Cutting planes from counting electrons and coupling spins: 5 electrons in 5 orbitals of the radical Cl[As]Cl with its Cl1–As and As–Cl3 bonds stretched to 5.00 Å

The radical AsCl₂ (SMILES Cl[As]Cl, with its heavy atoms numbered from the left), with its Cl1–As and As–Cl3 bonds stretched from 2.13 to 5.00 Å. It lies in the yz plane. We keep 5 electrons in 5 localized ROHF/def2-SVP orbitals of the doublet, and freeze the other 62. Filled in the mean field: 1 = p(Cl1) − p(Cl3), 2 = py(As). Half filled: 3 = px(As). Empty: 4 = pz(As), 5 = σ*(Cl1–As–Cl3).

H = Σ h_pq E_pq + ½ Σ (pq|rs)(E_pq E_rs − δ_qr E_ps), where E_pq = a_p†a_q + b_p†b_q, and a and b annihilate up and down electrons. Our bounds are for this finite model, defined by these rounded integrals, with h_pq = h_qp, (pq|rs) = (qp|rs) = (rs|pq) and all others zero. All energies are in millihartree.
h11 = −959, h22 = −1174, h33 = −1234, h44 = −1227, h55 = −1017, h14 = −16, h25 = −111
(11|11) = 294, (11|22) = 150, (11|33) = 107, (11|44) = 110, (11|55) = 258, (22|22) = 289, (22|33) = 297, (22|44) = 292, (22|55) = 190, (33|33) = 404, (33|44) = 350, (33|55) = 160, (44|44) = 387, (44|55) = 161, (55|55) = 242
(12|12) = 49, (14|14) = 1, (15|15) = 178, (23|23) = 18, (24|24) = 18, (25|25) = 80, (34|34) = 23, (35|35) = 5, (45|45) = 6
(11|14) = −10, (11|25) = −76, (22|14) = 7, (22|25) = 74, (33|14) = 12, (33|25) = 101, (44|14) = 14, (44|25) = 97, (55|14) = −6, (55|25) = −36
(12|15) = −93, (12|24) = −1, (12|45) = 6, (13|34) = 1, (14|25) = 9, (15|24) = 4, (15|45) = −11, (23|35) = 10, (24|45) = 9

How far can a lower bound on the energy E of the lowest doublet be raised by linear inequalities that can be derived by hand, with no new matrix conditions? The variational 2-RDM (two-electron reduced density matrix) lower bound, or bootstrap, is a semidefinite program. Its unknowns are the one- and two-body moments (expectation values), and it minimizes ⟨H⟩ under conditions that the true state meets. The moments that it finds, the minimizer, need not be those of any state. They can be taken real, and averaged over spin rotations and the changes of orbitals' signs that leave H unchanged. For an open shell, averaging over rotations makes the program smaller but the bound weaker. We start with the sum rules ⟨N⟩ = 5, ⟨E_pq N⟩ = 5⟨E_pq⟩ and ⟨S²⟩ = ¾, and with ⟨O†O⟩ ≥ 0 for every O that removes two electrons (the P condition), adds two (Q) or moves one (G). At each step we try several further conditions, and keep the cheapest that gains at least nine tenths as much as the best.

For orbital 1, say, n1 = E11, q1 = n1 − 1, S1 is its spin, and s1 projects on single occupation. A configuration lists the number of electrons in each orbital. The upper bound comes from a truncated configuration-interaction (CI) trial state, here CI in the configurations 11111, 12110, 10112, 21101, 20102, 22100, 01121 and 02120, at −3914.201. Its main configurations, with their weights rounded down, are 11111 55.2%, 12110 23.9%, 10112 19.9%, 21101 0.33%, 01121 0.18%, 22100 0.17%. We build several such states with the help of full CI, which is affordable here, and pick one with a small error. Full CI also guides the search, by showing how much is left to gain. Numbers are computed in floating point unless they are called proved. Proved bounds are rounded outwards. Unproved energies and gains can be off by 1 in their last digit, as we round them so that they add up. Working uses the printed numbers, an expectation value given without working uses the unrounded moments, and a 0 may be a small number rounded.

Step 1. P, Q and G give −3915.479, which leaves a gap of 1.278. We show a few of the moments, rounded, in units of 10⁻⁴. We mostly pick ones that differ a lot from the trial state's, or that a test below depends on.
moment | meaning | trial state | minimizer
s1 | orbital 1 singly occupied | 9907 | 9702
s2 | py(As) singly occupied | 5575 | 6360
s5 | σ*(Cl1–As–Cl3) singly occupied | 5575 | 4535
S1·S4 | spin correlation of orbital 1 and pz(As) | −4099 | −5873
S3·S5 | spin correlation of px(As) and σ*(Cl1–As–Cl3) | −2791 | −4573
S4·S5 | spin correlation of pz(As) and σ*(Cl1–As–Cl3) | −2725 | −217
E51² | a pair from orbital 1 to σ*(Cl1–As–Cl3) | 0 | −805
Against the trial state, the minimizer changes the terms of H that move no electrons by −13.21. Among the others, it saves most on moving a pair from orbital 1 to σ*(Cl1–As–Cl3) (−14.33), then two electrons from orbital 1 and pz(As) to σ*(Cl1–As–Cl3) (−6.09).

To find the numbered tests, we scan thousands of simple inequalities at the minimizer, and pick a few that it breaks, favouring short ones with a large estimated gain. For contrast, we sometimes add one that it meets.

(1) An odd number of electrons in px(As) leaves a net spin. With Y = q3 and T = S3 + 2 S5, Y + 2Tz is odd, so its square is at least 1, and averaging over rotations gives 3Y² + 4T² ≥ 3.
⟨Y²⟩ = ⟨1 − s3⟩ = 10000 − 9999 = 1
⟨T²⟩ = ⟨¾ s3 + 3 s5 + 4 S3·S5⟩ = ¾(9999) + 3(4535) + 4(−4573) ≈ 2812
⟨3Y² + 4T² − 3⟩ = 3(1) + 4(2812) − 30000 = −18749, which is impossible. The trial state gives 22245. Mixing in 18749/40994 ≈ 46% of the trial state would repair it, so alone it can close at most that much of the gap.

(2) While orbital 1 holds one electron, the other orbitals have spin 0 or 1, to make ½ in all. Then S1·S = ½(S² + S1² − (S − S1)²) is ¾ or −¼. So S1·S ≥ −¼ s1.
⟨S1·S⟩ = ⟨¾ s1 + S1·S2 + S1·S3 + S1·S4 + S1·S5⟩ = ¾(9702) + (−2017) + (−4085) + (−5873) + 908 = −3790.5
⟨¼ s1 + S1·S⟩ = ¼(9702) + (−3790.5) = −1365, which is impossible. The trial state gives 0.4.

(3) An orbital that is empty or doubly occupied acts as a spin ½ (Anderson's pseudospin), which adding a pair flips. W = ¼[(n2 − 1)(n5 − 1) + (E25² + E52²)] is a product of the pseudospins of py(As) and σ*(Cl1–As–Cl3). It is ¼ or −¾ if neither is singly occupied, and otherwise 0. So W ≥ −¾(1 − s2).
⟨¾(1 − s2) + W⟩ = ⟨¾ − ¾ s2 + ¼ q2q5 + ½ E52²⟩ = 7500 − ¾(6360) + ¼(−4362) + ½(−4372) = −546.5, which is impossible. The trial state gives 13.1.

A condition's cost is its number of Lagrange multipliers: one for an equation or inequality, and r(r + 1)/2 for each spin block with r rows, which makes 1000 for P, Q and G. Its gain is the rise in the bound when we add it and solve again.
condition | cost | gain
(1) alone | 1 | 0.071
(2) alone | 1 | 0.016
(3) alone | 1 | 0.064
(1), (2) and (3) | 3 | 0.178
(2) for every choice of orbitals | 5 | 0.023
(1) for every choice of orbitals | 20 | 0.071
(3) for every choice of orbitals | 20 | 0.085
We keep (1), (2) and (3), and the gap falls to 1.100.

Step 2.
moment | meaning | trial state | minimizer
S1·S2 | spin correlation of orbital 1 and py(As) | −2733 | −1017
S3·S4 | spin correlation of px(As) and pz(As) | 2476 | 2486
S3·S5 | spin correlation of px(As) and σ*(Cl1–As–Cl3) | −2791 | −4518
E41 | an electron from orbital 1 to pz(As) | 428 | 151
E42² | a pair from py(As) to pz(As) | 0 | 186

(4) W = ¼[(n2 − 1)(n4 − 1) + (E24² + E42²)] is a product of the pseudospins of py(As) and pz(As). It is ¼ or −¾ if neither is singly occupied, and otherwise 0. So W ≤ ¼(1 − s4).
⟨¼(1 − s4) − W⟩ = ⟨¼ − ¼ s4 − ¼ q2q4 − ½ E42²⟩ = 2500 − ¼(9905) − ¼(260) − ½(186) ≈ −134, which is impossible. The trial state gives 21.8.

(5) The spin of px(As) can couple to pz(As) only while that holds one electron, and S3·S4 is −¾ in a singlet and ¼ in a triplet. So S3·S4 ≤ ¼ s4.
⟨¼ s4 − S3·S4⟩ = ¼(9905) − 2486 = −9.75, which is impossible. The trial state gives 0.4.

(6) W = 5 S3·S5 − 3 S1·S5 vanishes unless σ*(Cl1–As–Cl3) has an unpaired electron. If only orbital 3 has one too, W ≥ −15/4, and if only 1 has, W ≥ −¾. If both have, W is ½ in the quartet and −4 or 3 in the doublets. So W ≥ −4 s5.
⟨4 s5 + 5 S3·S5 − 3 S1·S5⟩ = 4(6024) + 5(−4518) − 3(1463) = −2883, which is impossible. The trial state gives 5080. So alone it can close at most 2883/7963 ≈ 36% of the gap.

A triangle inequality says that the probabilities of an occupation pattern on three spin orbitals and of its opposite have a nonnegative sum.
condition | cost | gain
(4) alone | 1 | 0.041
(5) alone | 1 | 0.006
(6) alone | 1 | 0.096
(4) for every choice of orbitals | 20 | 0.047
(5) for every choice of orbitals | 20 | 0.006
(6) for every choice of orbitals | 60 | 0.096
all triangle inequalities | 240 | 0.025
We keep (6) alone, and the gap falls to 1.004.

Step 3.
moment | meaning | trial state | minimizer
S1·S4 | spin correlation of orbital 1 and pz(As) | −4099 | −6028
S3·S4 | spin correlation of px(As) and pz(As) | 2476 | 2484
S3·S5 | spin correlation of px(As) and σ*(Cl1–As–Cl3) | −2791 | −4542
E41 | an electron from orbital 1 to pz(As) | 428 | 198
E54² | a pair from pz(As) to σ*(Cl1–As–Cl3) | 0 | −207

(7) W = 3 S1·S4 − 5 S3·S4 vanishes unless pz(As) has an unpaired electron. If only orbital 1 has one too, W ≥ −9/4, and if only 3 has, W ≥ −5/4. If both have, W is −½ in the quartet and −3 or 4 in the doublets. So W ≥ −3 s4.
⟨3 s4 + 3 S1·S4 − 5 S3·S4⟩ = 3(9900) + 3(−6028) − 5(2484) = −804, which is impossible. The trial state gives 5044. So alone it can close at most 804/5848 ≈ 14% of the gap.

(8) Let T = S1 + S3 + S4, the spin of orbital 1, px(As) and pz(As), and X = s1 + s3 + s4 − 2. If all are singly occupied, X = 1 and a spin is left over, so T² ≥ ¾. Otherwise X ≤ 0. So T² ≥ ¾X.
⟨T² − ¾X⟩ = ⟨3/2 + 2 S1·S3 + 2 S1·S4 + 2 S3·S4⟩ = 15000 + 2(−3627) + 2(−6028) + 2(2484) = 658, so it holds. The trial state gives 3429.

(9) W = ¼[(n4 − 1)(n5 − 1) + (E45² + E54²)] is a product of the pseudospins of pz(As) and σ*(Cl1–As–Cl3). It is ¼ or −¾ if neither is singly occupied, and otherwise 0. So W ≥ −¾(1 − s4).
⟨¾(1 − s4) + W⟩ = ⟨¾ − ¾ s4 + ¼ q4q5 + ½ E54²⟩ = 7500 − ¾(9900) + ¼(−254) + ½(−207) = −92, which is impossible. The trial state gives 68. So alone it can close at most 92/160 ≈ 58% of the gap.

condition | cost | gain
(7) alone | 1 | 0.006
(9) alone | 1 | 0.022
(4) alone | 1 | 0.045
(8) for every choice of orbitals | 10 | 0.000
(9) for every choice of orbitals | 20 | 0.036
(4) for every choice of orbitals | 20 | 0.059
(7) for every choice of orbitals | 60 | 0.011
We keep (4) for every choice of orbitals, and the gap falls to 0.945.

Step 4.
moment | meaning | trial state | minimizer
S1·S2 | spin correlation of orbital 1 and py(As) | −2733 | −1200
S1·S4 | spin correlation of orbital 1 and pz(As) | −4099 | −6054
S3·S5 | spin correlation of px(As) and σ*(Cl1–As–Cl3) | −2791 | −4066
S4·S5 | spin correlation of pz(As) and σ*(Cl1–As–Cl3) | −2725 | −2079
E51E54 | electrons from orbital 1 to σ*(Cl1–As–Cl3) and from pz(As) to σ*(Cl1–As–Cl3) | 0 | 2370
Against the trial state, the minimizer changes the terms of H that move no electrons by −40.81. Among the others, it saves most on moving two electrons from orbital 1 and pz(As) to σ*(Cl1–As–Cl3) (−5.21), then an electron from orbital 1 to pz(As) (−4.65), then two electrons from py(As) and pz(As) to orbital 1 and σ*(Cl1–As–Cl3) (−1.69).

(10) W = 8 S3·S5 + 5 S4·S5 vanishes unless σ*(Cl1–As–Cl3) has an unpaired electron. If only orbital 3 has one too, W ≥ −6, and if only 4 has, W ≥ −15/4. If both have, W is 13/4 in the quartet and −27/4 or ¼ in the doublets. So W ≥ −(27/4) s5.
⟨(27/4) s5 + 8 S3·S5 + 5 S4·S5⟩ = (27/4)(6097) + 8(−4066) + 5(−2079) ≈ −1768, which is impossible. The trial state gives 1677. So alone it can close at most 1768/3445 ≈ 51% of the gap.

(11) An odd number of electrons in orbital 1, px(As) and pz(As) leaves a net spin. With Y = q1 − q3 + q4 and T = S1 + S3 + S4 + 2 S5, Y + 2Tz is odd, so 3Y² + 4T² ≥ 3.
⟨Y²⟩ = ⟨3 − s1 − s3 − s4 − 2 q1q3 + 2 q1q4 − 2 q3q4⟩ = 30000 − 9914 − 10000 − 9916 − 2(1) + 2(−73) − 2(1) = 20
⟨T²⟩ = ⟨¾ s1 + ¾ s3 + ¾ s4 + 3 s5 + 2 S1·S3 + 2 S1·S4 + 4 S1·S5 + 2 S3·S4 + 4 S3·S5 + 4 S4·S5⟩ = ¾(9914) + ¾(10000) + ¾(9916) + 3(6097) + 2(−4011) + 2(−6054) + 4(1352) + 2(2484) + 4(−4066) + 4(−2079) = 6329.5
⟨3Y² + 4T² − 3⟩ = 3(20) + 4(6329.5) − 30000 = −4622, which is impossible. The trial state gives 9214. So alone it can close at most 4622/13836 ≈ 33% of the gap.

condition | cost | gain
(10) alone | 1 | 0.014
(11) alone | 1 | 0.005
(9) alone | 1 | 0.000
(9) for every choice of orbitals | 20 | 0.000
(10) for every choice of orbitals | 60 | 0.018
(11) for every choice of orbitals | 60 | 0.005
The last addition has cut the gain of (9) from 0.022 to 0.000. We keep (10) for every choice of orbitals, and the gap falls to 0.927.

Step 5.
moment | meaning | trial state | minimizer
S1·S2 | spin correlation of orbital 1 and py(As) | −2733 | −1421
S1·S4 | spin correlation of orbital 1 and pz(As) | −4099 | −5773
S3·S5 | spin correlation of px(As) and σ*(Cl1–As–Cl3) | −2791 | −4033
E21² | a pair from orbital 1 to py(As) | 0 | −410
E21E51 | electrons from orbital 1 to py(As) and from orbital 1 to σ*(Cl1–As–Cl3) | 0 | 334

(12) W = ¼[(n1 − 1)(n2 − 1) + (E12² + E21²)] is a product of the pseudospins of orbital 1 and py(As). It is ¼ or −¾ if neither is singly occupied, and otherwise 0. So W ≥ −¾(1 − s1).
⟨¾(1 − s1) + W⟩ = ⟨¾ − ¾ s1 + ¼ q1q2 + ½ E21²⟩ = 7500 − ¾(9658) + ¼(−374) + ½(−410) = −42, which is impossible. The trial state gives 68. So alone it can close at most 42/110 ≈ 38% of the gap.

(13) W = 3 S3·S5 − 5 S1·S5 vanishes unless σ*(Cl1–As–Cl3) has an unpaired electron. If only orbital 3 has one too, W ≥ −9/4, and if only 1 has, W ≥ −5/4. If both have, W is −½ in the quartet and −3 or 4 in the doublets. So W ≥ −3 s5.
⟨3 s5 + 3 S3·S5 − 5 S1·S5⟩ = 3(6045) + 3(−4033) − 5(1338) = −654, which is impossible. The trial state gives 2909. So alone it can close at most 654/3563 ≈ 18% of the gap.

condition | cost | gain
(12) alone | 1 | 0.005
(13) alone | 1 | 0.013
(11) alone | 1 | 0.000
(12) and (13) | 2 | 0.029
(12) for every choice of orbitals | 20 | 0.005
(13) for every choice of orbitals | 60 | 0.014
(11) for every choice of orbitals | 60 | 0.000
all triangle inequalities | 240 | 0.005
We keep (12) and (13), and the gap falls to 0.898.

Erdahl's T1 condition is ⟨O†O + OO†⟩ ≥ 0 for any sum O of products of three annihilators. The three-body terms cancel. T2 is like T1, but for products of a creator followed by two annihilators. T2′ extends T2 by letting each of its two squares add its own single annihilators, on any of the same orbitals, to O.
These five additions cost 86, and close 30% of the gap. Leaving out each addition in turn would lose 0.183, 0.000, 0.042, 0.042 and 0.029. So (6) could now be dropped. For comparison, P, Q and G would leave 0.260 with all of T1 at a cost of 875, or 0.243 with all of T2′ at a cost of 10455. On top of all of T2′, our inequalities would add next to nothing.

For the member of the multiplet with Sz = S, which S₊ annihilates, instead of the average over rotations, P, Q and G alone would cost 2795 and leave an energy gap of 0.644.

For the conditions that we kept, the Lagrange multipliers write H as a constant plus terms with nonnegative expectation values (a sum-of-squares certificate, too long to print). Rounding them and the trial state, checking in exact arithmetic and rounding the result outwards proves −3915.099 ≤ E ≤ −3914.200.
Evaluating the certificate in the trial state shows where the remaining gap is, rounded so as to add up: 0.212 in P, 0.111 in Q, 0.383 in G, 0.012 in (4) for every choice of orbitals, 0.050 in (10) for every choice of orbitals and 0.130 in (12) and (13). The other conditions have under 0.001 each. Full CI gives −3914.440, so 0.239 of the gap is the trial state's own error.